First hole band in a continuum model of twisted bilayer WSe₂ at 4.5°

Take a moiré period of 4.2 nm and a mass of 0.43 mₑ, rounded so that a wave p = (h, j), in reciprocal vectors 60° apart, costs 264|p|² = 264(h² + hj + j²) meV. Summing over g = (1, 0), (−1, 1), (0, −1), and with illustrative couplings, one valley's holes see −22 Σ cos(g·r + 108°) in layer 1 and −22 Σ cos(g·r − 108°) in layer 2. Tunnelling out of layer 2 multiplies by −13 Σ exp(iq·r), over q = (−1/3, −1/3), (2/3, −1/3), (−1/3, 2/3). Bloch vector k has p = k + G + K in layer 1 and k + G − K in layer 2, with K = (1/3, 1/3). G is any reciprocal vector. With bands E₁(k) ≤ E₂(k) ≤ …, bound the first one's width W and the gap Δ = min E₂ − max E₁, and test whether the band is topological.

Bounds not marked as approximate are rounded outwards (lower ones down, upper ones up), scaled squared distances up and margins down. Percentages and bounds on W and Δ come from the printed numbers.

The potential is at least −64.6 and the tunnelling at most 39 in norm, so H ≥ 264|p|² − 103.6. Using that on the waves beyond a cutoff, in the Schur complement, gives a lower matrix to set against Ritz's. At Γ and ±K, combine each wave with its turns by 120°, which takes (1, 0) to (−1, 1), and by 240°, weighted by 1, ωᵐ and ω²ᵐ, with ω = exp(2πi/3). H conserves this rotation index m, and the waves with |p|² ≤ 1/3 give these small matrices:

k | m | layer: diagonal entry | size of coupling | lowest level ≤ | with more waves
Γ | 0 | 1: 88 − 22 cos 108° ≈ 94.80; 2: 88 − 22 cos 108° ≈ 94.80 | 26 | 68.8 | [68.2, 68.3]
Γ | 1 | 1: 88 − 22 cos 228° ≈ 102.72; 2: 88 − 22 cos 228° ≈ 102.72 | 13 | 89.8 | [86.3, 86.4]
Γ | 2 | 1: 88 − 22 cos 348° ≈ 66.48; 2: 88 − 22 cos 348° ≈ 66.48 | 13 | 53.5 | [52.7, 52.8]
K | 0 | 1: 88 − 22 cos 108° ≈ 94.80; 2: 0 | 13√3 | −5.0 | [−7.7, −7.6]
K | 1 | 1: 88 − 22 cos 348° ≈ 66.48 | – | 66.5 | [62.9, 63.0]
K | 2 | 1: 88 − 22 cos 228° ≈ 102.72 | – | 102.8 | [99.1, 99.2]

Inversion with the layers swapped gives −K the levels of K, with the same m. In the whole zone |k| ≤ 1/√3, and one lower matrix serves for all levels below 70 if the omitted waves lie higher:

waves | omitted waves at least | upper − lower for E₁ and E₂ at the corners
24 | 264(√(13/3) − 1/√3)² − 103.6 ≈ 494 | up to about 0.21
42 | 264(√(19/3) − 1/√3)² − 103.6 ≈ 889 | up to about 0.0012

The symmetry k → −k, the rotations and a mirror with complex conjugation leave 1/12 of the zone, a triangle with corners Γ = (0, 0), M = (1/2, 0) and K = (1/3, 1/3). Cut it into cells, and let μ ≤ E₁ be the lower matrix's least eigenvalue. For any point c, μ − 264|k − c|² is concave in k, so its least value at the corners bounds the whole cell. With rounded entries, four triangles give E₁ ≥ −7.9:

corners | μ there | c | 264 × squared distance to c | least difference
Γ, M, (1/6, 1/6) | 52.7, 5.0, 11.9 | (0.39, 0.06) | 47.3, 2.5, 9.9 | 2.0
(1/6, 1/6), (1/3, 1/12), K | 11.9, 5.7, −7.7 | (0.33, 0.31) | 18.7, 13.4, 0.2 | −7.9
(1/3, 1/12), (5/12, 1/6), K | 5.7, −3.0, −7.7 | (0.33, 0.31) | 13.4, 4.2, 0.2 | −7.9
(1/3, 1/12), M, (5/12, 1/6) | 5.7, 5.0, −3.0 | (5/12, 1/6) | 5.5, 5.5, 0 | −3.0

From above, freeze each cell's lowest state at its centre. Its energy is convex in k, so the corners prove E₁ ≤ 62.6:

corners | frozen state's energy there
Γ, (1/4, 0), (1/12, 1/12) | 62.6, 23.5, 36.5
(1/12, 1/12), (1/4, 0), (1/6, 1/6) | 35.6, 24.1, 13.5
(1/6, 1/6), M, K | 12.9, 11.5, −6.1
(1/4, 0), M, (1/6, 1/6) | 22.5, 7.5, 15.9

E₂ is bounded from below like E₁, after adding to the lower matrix a large multiple of the projector on the centre's lowest state, which has rank one. Conversely, E₁ ≤ −7.6029 at K, E₁ ≥ 52.7757 at Γ and E₂ ≤ 26.8097 at M, so Δ ≤ −25.9660 and W ≥ 60.3786. The slack is the distance to that, as a share of it. Now bisect the worst cell repeatedly, each half keeping its parent's bound if that is better. Here the corner values and distances aren't rounded.

triangles, at most | min E₁ ≥ | max E₁ ≤ | min E₂ ≥ | W ≤ | slack | time
4 | −7.8 | 62.6 | 21.5 | 70.4 | 17% | 0.1 s
16 | −7.6041 | 52.7832 | 26.7280 | 60.3873 | 0.014% | 0.4 s

So 60.3786 ≤ W ≤ 60.3873 and −26.0552 ≤ Δ ≤ −25.9660 meV. The bands overlap in energy, so these bounds don't show that band 1 is separate, or decide its Chern number.

As the tunnelling varies from its 13 meV, these are the lowest state's m and the least margin by which it lies below the next:

tunnelling | Γ | K | −K
2 | 2, by 3.3 | 0, by 67 | 0, by 67
5 | 2, by 8.4 | 0, by 67 | 0, by 67
12 | 2, by 16 | 0, by 70 | 0, by 70
30 | 0, by 3.0 | 0, by 81 | 0, by 81

So bands 1 and 2 touch at Γ between 12 and 30.